Ground-state bootstrap of a soft mode with two components

On the whole of ℝ², with ħ = 1, H = ½(p_x² + p_y²) + V and
  V = (x² + y²) − 0.25(x² + y²)² + x²y² + 0.5(x² + y²)³ − x.
Bound the ground energy E₀ on both sides.

Bounds, including derived ones, are rounded outwards (lower ones down, upper ones up). Widths and growth factors come from the printed numbers, and keep two significant digits.

Expanded, V = 0.5x⁶ + 1.5x⁴y² + 1.5x²y⁴ + 0.5y⁶ − 0.25x⁴ + 0.5x²y² − 0.25y⁴ + x² + y² − x. The ground state is invariant under y → −y. The partial derivatives of V are
  V_x = 3x⁵ + 6x³y² + 3xy⁴ − x³ + xy² + 2x − 1
  V_y = 3x⁴y + 6x²y³ + 3y⁵ + x²y − y³ + 2y
Stationarity, ⟨[H, O]⟩ = 0, gives
  O = xp_x: ⟨p_x²⟩ = 3⟨x⁶⟩ + 6⟨x⁴y²⟩ + 3⟨x²y⁴⟩ − ⟨x⁴⟩ + ⟨x²y²⟩ + 2⟨x²⟩ − ⟨x⟩
  O = yp_y: ⟨p_y²⟩ = 3⟨x⁴y²⟩ + 6⟨x²y⁴⟩ + 3⟨y⁶⟩ + ⟨x²y²⟩ − ⟨y⁴⟩ + 2⟨y²⟩
  O = p_x: 3⟨x⁵⟩ + 6⟨x³y²⟩ + 3⟨xy⁴⟩ − ⟨x³⟩ + ⟨xy²⟩ + 2⟨x⟩ − 1 = 0
So E₀ = ⟨ε⟩, with ε = 2x⁶ + 6x⁴y² + 6x²y⁴ + 2y⁶ − 0.75x⁴ + 1.5x²y² − 0.75y⁴ + 2x² + 2y² − 1.5x.

Every state has ⟨O†O⟩ ≥ 0, and the ground state also has ⟨O†[H, O]⟩ ≥ 0, as O cannot lower its energy. For O = ∂_x + W, with a polynomial W, these are ⟨P⟩ ≥ 0 and ⟨N⟩ ≥ 0, where
  P = xV_x + W² − W_x, N = ½V_xx − 2WV_x + 0.5|∇W|², and likewise in the other variables.

From below:
  O = ∂_x − 0.5 + 1.7x + 0.1x² + 0.1y² + 0.4x³ + 0.7xy²: P₁ = 3.16x⁶ + 6.56x⁴y² + 3.49x²y⁴ + 0.08x⁵ + 0.22x³y² + 0.14xy⁴ + 0.37x⁴ + 3.4x²y² + 0.01y⁴ − 0.06x³ − 0.36xy² + 3.59x² − 0.8y² − 2.9x − 1.45
  O = ∂_y + 1.7y + 0.1xy + 0.5x²y + 0.3y³: P₂ = 3.25x⁴y² + 6.3x²y⁴ + 3.09y⁶ + 0.1x³y² + 0.06xy⁴ + 2.71x²y² + 0.02y⁴ + 0.34xy² − 0.5x² + 3.99y² − 0.1x − 1.7
  ε − 0.489P₁ − 0.507P₂ + 0.014V_x = 0.45476x⁶ + 1.14441x⁴y² + 1.09929x²y⁴ + 0.43337y⁶ + 0.00288x⁵ − 0.07428x³y² − 0.05688xy⁴ − 0.93093x⁴ − 1.53657x²y² − 0.76503y⁴ + 0.01534x³ + 0.01766xy² + 0.49799x² + 0.36827y² − 0.0032x + 1.55695
This equals 1.555 + Σ vᵀGv, where the positive pivots of G's Gaussian elimination show that it is a sum of squares:
  v = (xy², x³, x², x, 1), G = [0.47929, 0.423205, −0.02164, −0.467885, 0.00113; 0.423205, 0.45476, 0.00144, −0.47, 0.00156; −0.02164, 0.00144, 0.00907, 0.00611, −0.000267; −0.467885, −0.47, 0.00611, 0.498524, −0.0016; 0.00113, 0.00156, −0.000267, −0.0016, 0.00195], pivots ≈ 0.48, 0.081, 0.0029, 0.0018, 0.0019
  v = (y³, x²y, xy, y), G = [0.43337, 0.31, −0.02844, −0.382515; 0.31, 0.298, −0.0155, −0.313; −0.02844, −0.0155, 0.0252, 0.0077; −0.382515, −0.313, 0.0077, 0.36827], pivots ≈ 0.43, 0.076, 0.023, 6.6×10⁻⁴
Hence E₀ ≥ 1.555.

From above:
  O = ∂_x + 2.9x − 0.1y² + 0.1xy²: N₃ = −0.6x⁶y² − 1.2x⁴y⁴ − 0.6x²y⁶ + 0.6x⁵y² + 1.2x³y⁴ + 0.6xy⁶ − 17.4x⁶ − 34.6x⁴y² − 17.6x²y⁴ − 0.2x³y² + 0.2xy⁴ + 13.3x⁴ + 2.82x²y² + 1.505y⁴ + 0.56xy² − 13.1x² + 0.61y² + 5.8x + 5.205
  O = ∂_y + 2.8y + 0.1xy − 0.1x²y: N₄ = 0.6x⁶y² + 1.2x⁴y⁴ + 0.6x²y⁶ − 0.6x⁵y² − 1.2x³y⁴ − 0.6xy⁶ − 16.6x⁴y² − 33.8x²y⁴ − 16.8y⁶ − 0.2x³y² + 0.2xy⁴ + 1.505x⁴ + 3.82x²y² + 13.1y⁴ − 0.01x³ − 0.42xy² + 0.225x² − 12.695y² + 0.28x + 4.92
  −ε − 0.2N₃ − 0.2N₄ − 0.1V_x = 1.48x⁶ + 4.24x⁴y² + 4.28x²y⁴ + 1.36y⁶ − 0.3x⁵ − 0.52x³y² − 0.38xy⁴ − 2.211x⁴ − 2.828x²y² − 2.171y⁴ + 0.102x³ − 0.128xy² + 0.575x² + 0.417y² + 0.084x − 1.925
This equals −2.37 + Σ vᵀGv:
  v = (xy², x³, y², x², x, 1), G = [4.28, 2.12, −0.19, −0.1965, −1.866, −0.0628; 2.12, 1.48, −0.0635, −0.15, −1.386, −0.0104; −0.19, −0.0635, 0.467, 0.452, −0.0012, −0.4325; −0.1965, −0.15, 0.452, 0.561, 0.0614, −0.4294; −1.866, −1.386, −0.0012, 0.0614, 1.4338, 0.042; −0.0628, −0.0104, −0.4325, −0.4294, 0.042, 0.445], pivots ≈ 4.3, 0.43, 0.46, 0.11, 0.11, 0.024
  v = (y³, y), G = [1.36, −1.319; −1.319, 1.282], pivots ≈ 1.4, 0.0028
Hence E₀ ≤ 2.37.

Give weight 1 to x and y and weight 3 to each momentum. Both conditions, for all O up to a total weight, and stationarity, for products of two such O, form a semidefinite program in the moments. Its least and greatest ⟨H⟩ bound E₀, and its duals are checked exactly. The width between the bounds is relative to the zero-point energy, E₀ − min V ≈ 1.90.

constraints | free moments | lower | upper | width | seconds
⟨V⟩ with position moments only | 15 | −0.2581 | none | — | 0.02
weight 3, without ⟨O†[H, O]⟩ ≥ 0 | 14 | 1.569 | none | — | 0.03
weight 3 (12 operators) | 19 | 1.569 | 2.01 | 0.23 | 0.05
weight 4 (21 operators) | 34 | 1.620 | 1.656 | 0.019 | 0.1
weight 5 (33 operators) | 52 | 1.63839 | 1.6402 | 9.5×10⁻⁴ | 0.3
weight 6 (51 operators) | 70 | 1.638842 | 1.638918 | 4.0×10⁻⁵ | 0.8
weight 7 (75 operators) | 97 | 1.63886655 | 1.63886666 | 5.8×10⁻⁸ | 3

Trial states give E₀ ≤ 1.655 (Hartree product) and E₀ ≤ 1.63886660 (44 oscillator states a variable). The bootstrap's upper bound passes the first at weight 5.

With constraints left out at weight 5, each bound's distance from the opposite end of the best interval, [1.63886655, 1.63886660], grows by the factor in brackets:

restriction | lower | upper
momenta appear in no product | 1.6315 (×15) | 1.96 (×240)
no O above weight 3 mixes variables | 1.623 (×33) | 1.723 (×63)
⟨O†O⟩ only without momenta | 1.19 (×940) | 1.77 (×98)
no O of weight 5 acts on x | 1.627 (×25) | 1.652 (×9.8)
no O of weight 5 acts on y | 1.627 (×25) | 1.651 (×9.1)

The same constraints bound other means. The further columns are uncertified.

mean of | certified at weight 5 | a loose optimum at weight 3, without ⟨O†[H, O]⟩ ≥ 0 | Hartree product state
x | [0.2147, 0.2159] | 0.23 | 0.21
x² | [0.27141, 0.27237] | 0.28 | 0.27
y² | [0.23017, 0.23098] | 0.24 | 0.23
x²y² | [0.05525, 0.05562] | 0.063 | 0.060
x⁴ | [0.19609, 0.19701] | 0.23 | 0.19
p_x² | [1.1425, 1.1447] | 1.09 | 1.15

The covariance of x² and y² is in [−0.00767, −0.00685], so they are anticorrelated. O = y − 0.06xy − 0.1x²y − 0.07y³ has zero mean, ⟨O[H, O]⟩ ≤ 0.421 and ⟨O²⟩ ≥ 0.1954, so E₁ − E₀ ≤ 2.155 (diagonalization gives 2.150). The variance of y is at least 0.23, so the dipole sum rule makes its polarizability at least 4 × 0.23² ≥ 0.211.